Which occupied and virtual blocks of T1 and T2 matter: 6 electrons in 6 orbitals of malonaldehyde enol with its C3–C4 bond stretched to 2.65 Å

Malonaldehyde enol (C₃H₄O₂, SMILES O=C/C=C\O, with its heavy atoms numbered from the left), with its C3–C4 bond stretched from 1.34 to 2.65 Å. It lies in the xy plane. Bond lengths in Å: O1–C2 1.21; C2–C3 1.45; C3–H7 1.08. We keep 6 electrons in 6 localized RHF/6-31G* orbitals, and freeze the other 32. Filled in the mean field: 1 = σ(C3–H7), 2 = πz(O1–C2), 3 = p(O1). Empty: 4 = p(C3), 5 = πz*(O1–C2–C3), 6 = σ*(C3–H7).

H = Σ h_pq E_pq + ½ Σ (pq|rs)(E_pq E_rs − δ_qr E_ps), where E_pq = a_p†a_q + b_p†b_q, and a and b annihilate up and down electrons. Our bounds are for this finite model, defined by these rounded integrals, with h_pq = h_qp, (pq|rs) = (qp|rs) = (rs|pq) and all others zero. Repulsion integrals under 3 were replaced by their mean field. All energies are in millihartree.
h11 = −2291, h22 = −2729, h33 = −2773, h44 = −1645, h55 = −1962, h66 = −1367, h14 = 105, h16 = −60, h25 = −305, h34 = 108, h36 = 43, h46 = −78
(11|11) = 696, (11|22) = 216, (11|33) = 216, (11|44) = 484, (11|55) = 295, (11|66) = 642, (22|22) = 635, (22|33) = 604, (22|44) = 228, (22|55) = 470, (22|66) = 213, (33|33) = 709, (33|44) = 227, (33|55) = 429, (33|66) = 215, (44|44) = 594, (44|55) = 322, (44|66) = 460, (55|55) = 512, (55|66) = 286, (66|66) = 649
(14|14) = 48, (15|15) = 12, (16|16) = 154, (23|23) = 29, (25|25) = 117, (34|34) = 14, (35|35) = 9, (36|36) = 3, (45|45) = 7, (46|46) = 30, (56|56) = 7
(11|13) = −3, (11|14) = −27, (11|16) = 23, (11|25) = −30, (11|34) = 27, (11|36) = 18, (11|46) = −6, (22|13) = 3, (22|14) = −19, (22|16) = 11, (22|25) = 114, (22|34) = −49, (22|36) = −22, (22|46) = −10, (33|13) = 3, (33|14) = −20, (33|16) = 8, (33|25) = 131, (33|34) = −62, (33|36) = −28, (33|46) = −8, (44|13) = 7, (44|14) = 13, (44|16) = 116, (44|25) = −38, (44|34) = 42, (44|36) = 6, (44|46) = −8, (55|13) = 4, (55|14) = −16, (55|16) = 43, (55|25) = −25, (55|34) = −16, (55|36) = −10, (55|46) = −16, (66|13) = −4, (66|14) = −20, (66|16) = −19, (66|25) = −28, (66|34) = 25, (66|36) = 18, (66|46) = −7
(12|15) = −3, (13|14) = 4, (13|16) = 9, (14|16) = 12, (14|34) = 7, (14|46) = 31, (15|45) = 3, (15|56) = 8, (16|25) = −12, (16|34) = 10, (16|36) = −4, (23|24) = −3, (23|35) = 13, (25|34) = −22, (25|36) = −9, (25|46) = 5, (34|36) = 4, (36|46) = 3

We want the energy E of the lowest singlet to within 0.3, using only some blocks of the three-index conditions. A block takes each factor from one class of the mean field's orbitals: occupied (o), {1,2,3}; virtual (v), {4,5,6}. The variational 2-RDM (two-electron reduced density matrix) lower bound, or bootstrap, is a semidefinite program. Its unknowns are the one- and two-body moments (expectation values), and it minimizes ⟨H⟩ under conditions that the true state meets. The moments that it finds, the minimizer, need not be those of any state. They can be taken real, and averaged over spin rotations and the changes of orbitals' signs that leave H unchanged. We start with the sum rules ⟨N⟩ = 6, ⟨E_pq N⟩ = 6⟨E_pq⟩ and ⟨S²⟩ = 0, and with ⟨O†O⟩ ≥ 0 for every O that removes two electrons (the P condition), adds two (Q) or moves one (G). At each step we try further conditions, shortlist them, and from that list keep the cheapest that meets the target, or else the cheapest that gains at least nine tenths as much as the best. A new block can be a matrix of its own, or share one with other blocks, which adds the entries between them. If it joins the last matrix that we kept, we count only the rise in cost.

For orbital 1, say, α1 = a1†a1, β1 = b1†b1, α1′ = 1 − α1, n1 = E11, m1 = 2 − n1, S1 is its spin, and z1 and d1 project on zero and double occupation. A configuration lists the number of electrons in each orbital. The upper bound comes from a truncated configuration-interaction (CI) trial state, here multireference CISD (up to two electrons moved from 222000 or 202020), at −9492.827. Its main configurations, with their weights rounded down, are 222000 97.1%, 202020 1.3%, 022002 0.74%, 212010 0.19%, 211110 0.16%, 022200 0.15%. We build several such states with the help of full CI, which is affordable here, and pick one with a small error. Full CI also guides the search, by showing how much is left to gain. Numbers are computed in floating point unless they are called proved. Proved bounds are rounded outwards. Unproved energies and gains can be off by 1 in their last digit, as we round them so that they add up. Working uses the printed numbers, an expectation value given without working uses the unrounded moments, and a 0 may be a small number rounded.

Step 1. P, Q and G give −9493.955, which leaves a gap of 1.128. We show a few of the moments, rounded, in units of 10⁻⁵. We mostly pick ones that differ a lot from the trial state's, or that a test below depends on.
moment | meaning | trial state | minimizer
z1 | σ(C3–H7) empty | 996 | 1044
m1m2 | holes in σ(C3–H7) times holes in πz(O1–C2) | 76 | 2121
m1n4 | holes in σ(C3–H7) times electrons in p(C3) | 855 | 1114
m1n5 | holes in σ(C3–H7) times electrons in πz*(O1–C2–C3) | 86 | 2249
m1n6 | holes in σ(C3–H7) times electrons in σ*(C3–H7) | 3225 | 3444
E51E65 | electrons from σ(C3–H7) to πz*(O1–C2–C3) and from πz*(O1–C2–C3) to σ*(C3–H7) | 114 | −78
E52E43 | electrons from πz(O1–C2) to πz*(O1–C2–C3) and from p(O1) to p(C3) | 7881 | 9243
Against the trial state, the minimizer changes the terms of H that move no electrons by +2.06. Among the others, it saves most on moving two electrons from πz(O1–C2) and p(O1) to p(C3) and πz*(O1–C2–C3) (−0.60), then an electron from πz(O1–C2) to πz*(O1–C2–C3) (−0.46), then a pair from σ(C3–H7) to σ*(C3–H7) (−0.39).
With K = n4 + n5 + n6 electrons excited, ⟨K(K − 1)⟩/⟨K⟩ would be 1 for double excitations alone. It is 0.98 in the trial state and 1.81 in the minimizer, whose excitations come in larger bunches.

To find the numbered tests, we scan thousands of simple three-index inequalities at the minimizer, and pick a few that it breaks, favouring short ones with a large estimated gain.

Erdahl's T2 condition is ⟨O†O + OO†⟩ ≥ 0 for any sum O of products of a creator followed by two annihilators. The three-body terms cancel.
(1) This tests the amplitude for moving an electron from σ(C3–H7) to σ*(C3–H7) with the T2 operators u = b1†a1a6, v = b3†a1a6 and w = b5†a1a5, writing (u,v) for ⟨u†v + vu†⟩.
(u,u) = ⟨α1β1′α6 + α1′β1α6′⟩ = ⟨α1′ − α1′β1′ − α1′α6 + β1′α6⟩ = 1060 − 1044 − 868 + 854 = 2
(v,v) = ⟨α1β3′α6 + α1′β3α6′⟩ = ⟨α1′ − α1′β3′ − α1′α6 + β3′α6⟩ = 1060 − 127 − 868 + 50 = 115
(w,w) = ⟨α1α5β5′ + α1′α5′β5⟩ = ⟨α5 − α1′α5 + α1′β5 − α5β5⟩ = 1671 − 561 + 563 − 1427 = 246
(u,v) = ⟨b3†b1α1′ − b3†b1α6⟩ = −50 − 16 = −66
(u,w) = ⟨−a6†b5†b1a5⟩ = 85
(v,w) = ⟨−a6†b5†b3a5⟩ = 12
For O = 3u + v − w, (O,O) = 9(2) + 115 + 246 + 6(−66) − 6(85) − 2(12) = −551, which is impossible. The trial state gives 290.

T1 is like T2, but for products of three annihilators.
(2) This tests the amplitude for moving an electron from p(C3) to σ*(C3–H7) with the T1 operators u = a1b4a6, v = a1a6b6 and w = a1b1a6.
(u,u) = ⟨α1β4α6 + α1′β4′α6′⟩ = ⟨α1′ − α1′β4 − α1′α6 + β4α6⟩ = 1060 − 281 − 868 + 88 = −1, which is already impossible
(v,v) = ⟨α1α6β6 + α1′α6′β6′⟩ = ⟨α1′ − α1′α6 − α1′β6 + α6β6⟩ = 1060 − 868 − 854 + 783 = 121
(w,w) = ⟨α1β1α6 + α1′β1′α6′⟩ = ⟨α6 + α1′β1′ − α1′α6 − β1′α6⟩ = 877 + 1044 − 868 − 854 = 199
(u,v) = ⟨b6†b4α1′ − b6†b4α6⟩ = 272 − 162 = 110
(u,w) = ⟨−b4†b1α1′ + b4†b1α6⟩ = −(−23) + 0 = 23
(v,w) = ⟨b6†b1α1′ − b6†b1α6⟩ = 23 − 48 = −25
For O = 4u − 2v − w, (O,O) = 16(−1) + 4(121) + 199 − 16(110) − 8(23) + 4(−25) = −1377, which is impossible. The trial state gives 129.

A condition's cost is its number of Lagrange multipliers: one for an equation or inequality, and r(r + 1)/2 for each spin block with r rows, which makes 2034 for P, Q and G. Its least eigenvalue is that of its matrix at the current minimizer, in the moments' units, with a row for each distinct product of operators. Its gain is the rise in the bound when we add it and solve again.
condition | cost | least eigenvalue | gain
T1 on ooo | 37 | 97743 | 0.000
T1 on oov | 423 | −121 | 0.227
T1 on ovv | 423 | −106 | 0.423
T1 on vvv | 37 | 97717 | 0.000
T2 on o†oo | 423 | −0.01 | 0.000
T2 on o†ov | 1863 | −99 | 0.166
T2 on o†vv | 423 | 97674 | 0.000
T2 on v†oo | 423 | 97683 | 0.000
T2 on v†ov | 1863 | −71 | 0.206
T2 on v†vv | 423 | 26 | 0.000
We keep T1 on ovv, and the gap falls to 0.705.

Step 2.
moment | meaning | trial state | minimizer
d5 | πz*(O1–C2–C3) doubly occupied | 1385 | 1438
m1m2 | holes in σ(C3–H7) times holes in πz(O1–C2) | 76 | 2201
m1n5 | holes in σ(C3–H7) times electrons in πz*(O1–C2–C3) | 86 | 2283
m2n5 | holes in πz(O1–C2) times electrons in πz*(O1–C2–C3) | 5916 | 6096
E52E43 | electrons from πz(O1–C2) to πz*(O1–C2–C3) and from p(O1) to p(C3) | 7881 | 8593
⟨K(K − 1)⟩/⟨K⟩ is 1.78, against 0.98 in the trial state.

(3) This tests the amplitude for moving a pair from πz(O1–C2) to p(O1) with the T1 operators u = a2b2a5, v = a2a5b5 and w = a3b3a5.
(u,u) = ⟨α2β2α5 + α2′β2′α5′⟩ = ⟨α5 + α2′β2′ − α2′α5 − β2′α5⟩ = 1655 + 1397 − 1630 − 1418 = 4
(v,v) = ⟨α2α5β5 + α2′α5′β5′⟩ = ⟨α2′ − α2′α5 − α2′β5 + α5β5⟩ = 1630 − 1630 − 1418 + 1438 = 20
(w,w) = ⟨α3β3α5 + α3′β3′α5′⟩ = ⟨α5 + α3′β3′ − α3′α5 − β3′α5⟩ = 1655 + 29 − 90 − 88 = 1506
(u,v) = ⟨b5†b2α2′ − b5†b2α5⟩ = 420 − 436 = −16
(u,w) = ⟨a3†b3†b2a2⟩ = 114
(v,w) = ⟨−a2†b5†b3a3⟩ = 36
For O = 10u + 6v − w, (O,O) = 100(4) + 36(20) + 1506 + 120(−16) − 20(114) − 12(36) = −2006, which is impossible. The trial state gives 724.

(4) This tests the amplitude for moving an electron from πz(O1–C2) to πz*(O1–C2–C3) with the T2 operators u = b5†a2a5 and v = b2†a2a5.
(u,u) = ⟨α2α5β5′ + α2′α5′β5⟩ = ⟨α5 − α2′α5 + α2′β5 − α5β5⟩ = 4
(v,v) = ⟨α2β2′α5 + α2′β2α5′⟩ = ⟨α2′ − α2′β2′ − α2′α5 + β2′α5⟩ = 20
(u,v) = ⟨b5†b2α2′ − b5†b2α5⟩ = −16
For O = 3u + 2v, (O,O) = 9(4) + 4(20) + 12(−16) = −76, which is impossible. The trial state gives 0.8.

From here on we list a block on its own only if its least eigenvalue is negative, and among the six lowest for single blocks. We try only a few shared matrices: up to five that add a block to the last matrix that we kept and, from step 3, up to two that pair new blocks of the other type, T1 or T2. Where there are more to choose from, we compare their least eigenvalues, and favour low ones. We solve with 12 conditions, and list 6.
condition | cost | least eigenvalue | gain
T1 on oov | 423 | −44 | 0.016
T2 on o†ov | 1863 | −16 | 0.003
T2 on v†ov | 1863 | −29 | 0.022
T1 on ovv and ooo in one matrix | 262 | −142 | 0.114
T1 on ovv and oov in one matrix | 1233 | −74 | 0.159
T1 on ovv and vvv in one matrix | 262 | −40 | 0.108
The last addition has cut the gain of T1 on oov from 0.227 to 0.016. We keep T1 on ovv and oov in one matrix, and the gap falls to 0.546.

Step 3.
moment | meaning | trial state | minimizer
d5 | πz*(O1–C2–C3) doubly occupied | 1385 | 1420
m1m2 | holes in σ(C3–H7) times holes in πz(O1–C2) | 76 | 1749
m1n5 | holes in σ(C3–H7) times electrons in πz*(O1–C2–C3) | 86 | 1835
E52n5 | an electron from πz(O1–C2) to πz*(O1–C2–C3), times electrons in πz*(O1–C2–C3) | 813 | 848
E52E43 | electrons from πz(O1–C2) to πz*(O1–C2–C3) and from p(O1) to p(C3) | 7881 | 8495
⟨K(K − 1)⟩/⟨K⟩ is 1.61, against 0.98 in the trial state.

(5) This tests the amplitude for moving an electron from πz(O1–C2) to πz*(O1–C2–C3) with the T2 operators u = b2†a2a5 and v = b5†a2a5.
(u,u) = ⟨α2β2′α5 + α2′β2α5′⟩ = ⟨α2′ − α2′β2′ − α2′α5 + β2′α5⟩ = 4
(v,v) = ⟨α2α5β5′ + α2′α5′β5⟩ = ⟨α5 − α2′α5 + α2′β5 − α5β5⟩ = 4
(u,v) = ⟨b5†b2α2′ − b5†b2α5⟩ = −6
For O = u + v, (O,O) = 4 + 4 + 2(−6) = −4, which is impossible. The trial state gives 0.1.

We solve with 12 conditions, and list 5.
condition | cost | least eigenvalue | gain
T2 on v†ov | 1863 | −8.5 | 0.012
T1 on ovv, oov and ooo in one matrix | 487 | −68 | 0.111
T1 on ovv, oov and vvv in one matrix | 487 | −50 | 0.137
T2 on o†vv and v†ov in one matrix | 3987 | −170 | 0.077
T2 on o†ov and v†oo in one matrix | 3987 | −95 | 0.057
We keep T1 on ovv, oov and vvv in one matrix, and the gap falls to 0.409.

Step 4. The unit is now 10⁻⁶.
moment | meaning | trial state | minimizer
z2 | πz(O1–C2) empty | 13791 | 13972
m1m2 | holes in σ(C3–H7) times holes in πz(O1–C2) | 758 | 9070
m1n5 | holes in σ(C3–H7) times electrons in πz*(O1–C2–C3) | 861 | 9839
S2·S5 | spin correlation of πz(O1–C2) and πz*(O1–C2–C3) | −3000 | −3268
E52E43 | electrons from πz(O1–C2) to πz*(O1–C2–C3) and from p(O1) to p(C3) | 78810 | 85076
Against the trial state, the minimizer changes the terms of H that move no electrons by +1.12. Among the others, it saves most on moving two electrons from πz(O1–C2) and p(O1) to p(C3) and πz*(O1–C2–C3) (−0.28), then an electron from πz(O1–C2) to πz*(O1–C2–C3) (−0.25), then an electron from σ(C3–H7) to σ*(C3–H7) (−0.21).
⟨K(K − 1)⟩/⟨K⟩ is 1.30, against 0.98 in the trial state.

(6) This tests the amplitude for moving an electron from πz(O1–C2) to πz*(O1–C2–C3) with the T2 operators u = b2†a2a5 and v = b5†a2a5.
(u,u) = ⟨α2β2′α5 + α2′β2α5′⟩ = ⟨α2′ − α2′β2′ − α2′α5 + β2′α5⟩ = 16143 − 13972 − 16143 + 13965 = −7, which is already impossible
(v,v) = ⟨α2α5β5′ + α2′α5′β5⟩ = ⟨α5 − α2′α5 + α2′β5 − α5β5⟩ = 16344 − 16143 + 13965 − 14147 = 19
(u,v) = ⟨b5†b2α2′ − b5†b2α5⟩ = 4224 − 4232 = −8
For O = 2u + v, (O,O) = 4(−7) + 19 + 4(−8) = −41, which is impossible. The trial state gives 2.9.

We solve with 10 conditions, and list 5.
condition | cost | least eigenvalue | gain
T2 on o†ov | 1863 | −9.8 | 0.001
T2 on v†ov | 1863 | −41 | 0.002
T1 on ovv, oov, vvv and ooo in one matrix | 552 | −151 | 0.048
T2 on o†vv and v†ov in one matrix | 3987 | −268 | 0.024
T2 on o†ov and v†oo in one matrix | 3987 | −122 | 0.010
We keep T1 on ovv, oov, vvv and ooo in one matrix, and the gap falls to 0.361.

Step 5.
moment | meaning | trial state | minimizer
d5 | πz*(O1–C2–C3) doubly occupied | 13852 | 14072
m1m2 | holes in σ(C3–H7) times holes in πz(O1–C2) | 758 | 7717
m1n5 | holes in σ(C3–H7) times electrons in πz*(O1–C2–C3) | 861 | 8111
S2·S5 | spin correlation of πz(O1–C2) and πz*(O1–C2–C3) | −3000 | −3280
E52E43 | electrons from πz(O1–C2) to πz*(O1–C2–C3) and from p(O1) to p(C3) | 78810 | 85305
⟨K(K − 1)⟩/⟨K⟩ is 1.24, against 0.98 in the trial state.

(7) This tests the spins and occupations of πz(O1–C2), p(O1) and πz*(O1–C2–C3) with the T2 operators u = b2†a2a3 and v = b5†a3a5.
(u,u) = ⟨α2β2′α3 + α2′β2α3′⟩ = ⟨β2′ − α2′β2′ + α2′α3′ − β2′α3′⟩ = 16136 − 13947 + 644 − 603 = 2230
(v,v) = ⟨α3α5β5′ + α3′α5′β5⟩ = ⟨α5 − α3′α5 + α3′β5 − α5β5⟩ = 16262 − 766 + 695 − 14072 = 2119
(u,v) = ⟨a2†b5†b2a5⟩ = 2187
For O = u − v, (O,O) = 2230 + 2119 − 2(2187) = −25, which is impossible. The trial state gives 0.8.

We solve with 8 conditions, and list 4.
condition | cost | least eigenvalue | gain
T2 on o†ov | 1863 | −0.37 | 0.000
T2 on v†ov | 1863 | −4.4 | 0.000
T2 on o†vv and v†ov in one matrix | 3987 | −117 | 0.007
T2 on o†ov and v†vv in one matrix | 3987 | −51 | 0.008
We keep T2 on o†ov and v†vv in one matrix, and the gap falls to 0.353.

Step 6. The unit is now 10⁻⁵.
moment | meaning | trial state | minimizer
m1m2 | holes in σ(C3–H7) times holes in πz(O1–C2) | 76 | 778
m1n5 | holes in σ(C3–H7) times electrons in πz*(O1–C2–C3) | 86 | 810
n5n6 | electrons in πz*(O1–C2–C3) times electrons in σ*(C3–H7) | 91 | 740
E52 | an electron from πz(O1–C2) to πz*(O1–C2–C3) | −5255 | −5409
E52E43 | electrons from πz(O1–C2) to πz*(O1–C2–C3) and from p(O1) to p(C3) | 7881 | 8531
⟨K(K − 1)⟩/⟨K⟩ is 1.24, against 0.98 in the trial state.

We solve with 8 conditions, and list 4.
condition | cost | least eigenvalue | gain
T2 on o†ov, v†vv and o†oo in one matrix | 2934 | −3.4 | 0.008
T2 on o†ov, v†vv and o†vv in one matrix | 2934 | −1.2 | 0.002
T2 on o†ov, v†vv and v†oo in one matrix | 2934 | −32 | 0.014
T2 on o†ov, v†vv and v†ov in one matrix | 7209 | −3.6 | 0.014
We keep T2 on o†ov, v†vv and v†oo in one matrix, and the gap falls to 0.339.

Step 7.
moment | meaning | trial state | minimizer
m1m2 | holes in σ(C3–H7) times holes in πz(O1–C2) | 76 | 317
m1n5 | holes in σ(C3–H7) times electrons in πz*(O1–C2–C3) | 86 | 340
n5n6 | electrons in πz*(O1–C2–C3) times electrons in σ*(C3–H7) | 91 | 332
E52 | an electron from πz(O1–C2) to πz*(O1–C2–C3) | −5255 | −5415
E52E43 | electrons from πz(O1–C2) to πz*(O1–C2–C3) and from p(O1) to p(C3) | 7881 | 8515
Against the trial state, the minimizer changes the terms of H that move no electrons by +1.11. Among the others, it saves most on moving an electron from πz(O1–C2) to πz*(O1–C2–C3) (−0.29), then two electrons from πz(O1–C2) and p(O1) to p(C3) and πz*(O1–C2–C3) (−0.28), then an electron from σ(C3–H7) to σ*(C3–H7) (−0.21).

We solve with 6 conditions, and list 4.
condition | cost | least eigenvalue | gain
T2 on v†ov | 1863 | −0.02 | 0.000
T2 on o†ov, v†vv, v†oo and o†oo in one matrix | 3744 | −3.9 | 0.015
T2 on o†ov, v†vv, v†oo and o†vv in one matrix | 3744 | −1.9 | 0.008
T2 on o†ov, v†vv, v†oo and v†ov in one matrix | 8910 | −4.8 | 0.044
We keep T2 on o†ov, v†vv, v†oo and v†ov in one matrix, and the gap falls to 0.295.

T2′ extends T2 by letting each of its two squares add its own single annihilators, on any of the same orbitals, to O.
These seven additions cost 18526, and meet the target. Leaving out each matrix in turn would lose 0.012 and 0.066. For comparison, P, Q and G would leave 0.361 with all of T1 at a cost of 2695, or 0.215 with all of T2′ at a cost of 30201.

For the conditions that we kept, the Lagrange multipliers write H as a constant plus terms with nonnegative expectation values (a sum-of-squares certificate, too long to print). Rounding them and the trial state, checking in exact arithmetic and rounding the result outwards proves −9493.122 ≤ E ≤ −9492.827.
Evaluating the certificate in the trial state shows where the remaining gap is, rounded so as to add up: 0.016 in P, 0.026 in Q, 0.137 in G, 0.026 in T1 on ovv, oov, vvv and ooo in one matrix and 0.090 in T2 on o†ov, v†vv, v†oo and v†ov in one matrix. Full CI gives −9493.032, so 0.205 of the gap is the trial state's own error.